The one-dimensional exponential model of [H–He–H–H]²⁺

Three electrons on a continuous line repel by w(r) = exp(−r/3), in atomic units. Fixed nuclei of charges 1, 2, 1 and 1 at x = −3, −1, 1 and 3 attract each with v(x) = −exp(−|x + 3|/3) − 2 exp(−|x + 1|/3) − exp(−|x − 1|/3) − exp(−|x − 3|/3). E is the lowest doublet, and E′ the lowest quartet. Nuclear repulsion is not included.

Bounds, including those on v, orbital energies and Onsager's cost, are rounded outwards (lower ones down, upper ones up). Gaps and the percentage recovered come from the printed numbers.

Cutting the line at ±10 with Neumann conditions can only lower E, and v ≥ −0.236 outside. With one, two or three electrons out there, their repulsion dropped and the rest bounded as below, the energy is at least −4.941 − 0.236 = −5.177, −2.810 − 2 × 0.236 = −3.282 or −3 × 0.236 = −0.708. So a lower bound for |x| < 10 holds on the whole line, up to −5.177.

At the nuclei, v(−3) = −1 − 2 exp(−2/3) − exp(−4/3) − exp(−2) = −2.426, v(−1) = −exp(−2/3) − 2 − exp(−2/3) − exp(−4/3) = −3.290, v(1) = −exp(−4/3) − 2 exp(−2/3) − 1 − exp(−2/3) = −2.804 and v(3) = −exp(−2) − 2 exp(−4/3) − exp(−2/3) − 1 = −2.176. Inside the cuts, orbitals 1 to 4 have energies of at least −2.810, −2.320, −1.924, −1.565. Dropping w gives E ≥ −2 × 2.810 − 2.320 = −7.940.

Onsager: w is positive definite, so the three electrons with countercharges 0.5, 1.1, 0.8 and 0.4 at −3, −1, 1 and 3 have energy ≥ 0, self-terms included. In place of their repulsion, v becomes −0.5 exp(−|x + 3|/3) − 0.9 exp(−|x + 1|/3) − 0.2 exp(−|x − 1|/3) − 0.6 exp(−|x − 3|/3), at a cost of ½(3 + 0.5² + 1.1² + 0.8² + 0.4²)w(0) + 1.75w(2) + 0.84w(4) + 0.2w(6) ≤ 3.777. The new levels inside the cuts give E ≥ −2 × 1.139 − 0.863 − 3.777 = −6.918, recovering 63% of w's effect (about 1.62).

A preliminary trial state gives E ≤ −6.31. Bazley's inequality w ≥ P[P(w + c)⁻¹P]⁻¹P − c holds for any projection P and shift c > 0. If P keeps the orbital products with energy under the cutoff −6.31 + 3c, all others stay at or above −6.31, and a finite matrix gives the bound. Projected singly, the pairs in the orbitals (1,1,2), even or odd under exchange, would trade means for harmonic means:
pair | number | ⟨w⟩ | 1/⟨1/(w + 0.2)⟩ − 0.2
(1,1) even | 1 | 0.715 | 0.674
(1,2) odd | 1.5 | 0.574 − 0.097 ≈ 0.477 | 0.442
(1,2) even | 0.5 | 0.574 + 0.097 ≈ 0.671 | 0.620
First order is about −7.940 + 0.715 + 1.5 × 0.477 + 0.5 × 0.671 ≈ −6.174. The cutoff −5.71 keeps 32 doublets and gives −6.319. The best trial state's main configurations in the first eight orbitals have these uncertified weights.
orbitals | energy | in that matrix's lowest state | in the best trial state
(1,1,2) | −2 × 2.810 − 2.320 = −7.940 | 0.7901 | 0.7854
(1,2,3) | −2.810 − 2.320 − 1.924 = −7.054 | 0.0796 | 0.0818
(1,1,4) | −2 × 2.810 − 1.565 = −7.185 | 0.0772 | 0.0784
(1,1,3) | −2 × 2.810 − 1.924 = −7.544 | 0.0455 | 0.0454
(1,3,4) | −2.810 − 1.924 − 1.565 = −6.299 | 0.0021 | 0.0024
(1,2,2) | −2.810 − 2 × 2.320 = −7.450 | 0.0022 | 0.0021
(1,3,3) | −2.810 − 2 × 1.924 = −6.658 | 0.0008 | 0.0008
all others | – | 0.0025 | 0.0037

Rayleigh–Ritz with walls at ±10 gives upper bounds, and gaps are relative to w's effect, 1.62.
c | cutoff | Neumann states | lower | upper | gap | time
0.2 | −5.71 | 32 | −6.3190 | −6.3134 | 0.35% | 40 ms
0.5 | −4.81 | 82 | −6.3168 | −6.3147 | 0.13% | 50 ms
1 | −3.31 | 267 | −6.31584 | −6.31511 | 0.045% | 90 ms
2 | −0.31 | 1170 | −6.31545 | −6.31523 | 0.014% | 0.91 s
At the fixed cutoff −3.31, c = 0.05 gives −6.31689, c = 0.5 gives −6.31615, c = 1 gives −6.31584 and c = 1.1 gives only the omitted states' −3.31 − 3 × 1.1 = −6.61. Altogether −6.31545 ≤ E ≤ −6.31523.

The same method encloses the other state.
state | bound without w (inside the cuts) | main orbitals and weight | lower | upper | minus E
lowest quartet | −7.054 | (1,2,3), 87% | −5.847996 | −5.847980 | [0.467234, 0.467470]

Moving the four nuclei gives:
spacings | nuclear repulsion | that plus E | E′ − E
1, 1, 1 | 5w(1) + 3w(2) + w(3) = 5.4908 | [−2.18541, −2.18482] | [0.93332, 0.93403]
1.5, 1.5, 1.5 | 5w(1.5) + 3w(3) + w(4.5) = 4.3594 | [−2.60981, −2.60936] | [0.65714, 0.65768]
2, 2, 2 | 5w(2) + 3w(4) + w(6) = 3.493212 | [−2.82224, −2.82201] | [0.467234, 0.467470]
2.5, 2.5, 2.5 | 5w(2.5) + 3w(5) + w(7.5) = 2.8217 | [−2.92794, −2.92732] | [0.34703, 0.34774]
3.5, 3.5, 3.5 | 5w(3.5) + 3w(7) + w(10.5) = 1.8781 | [−2.99265, −2.99169] | [0.22256, 0.22362]
The total falls at each step outwards.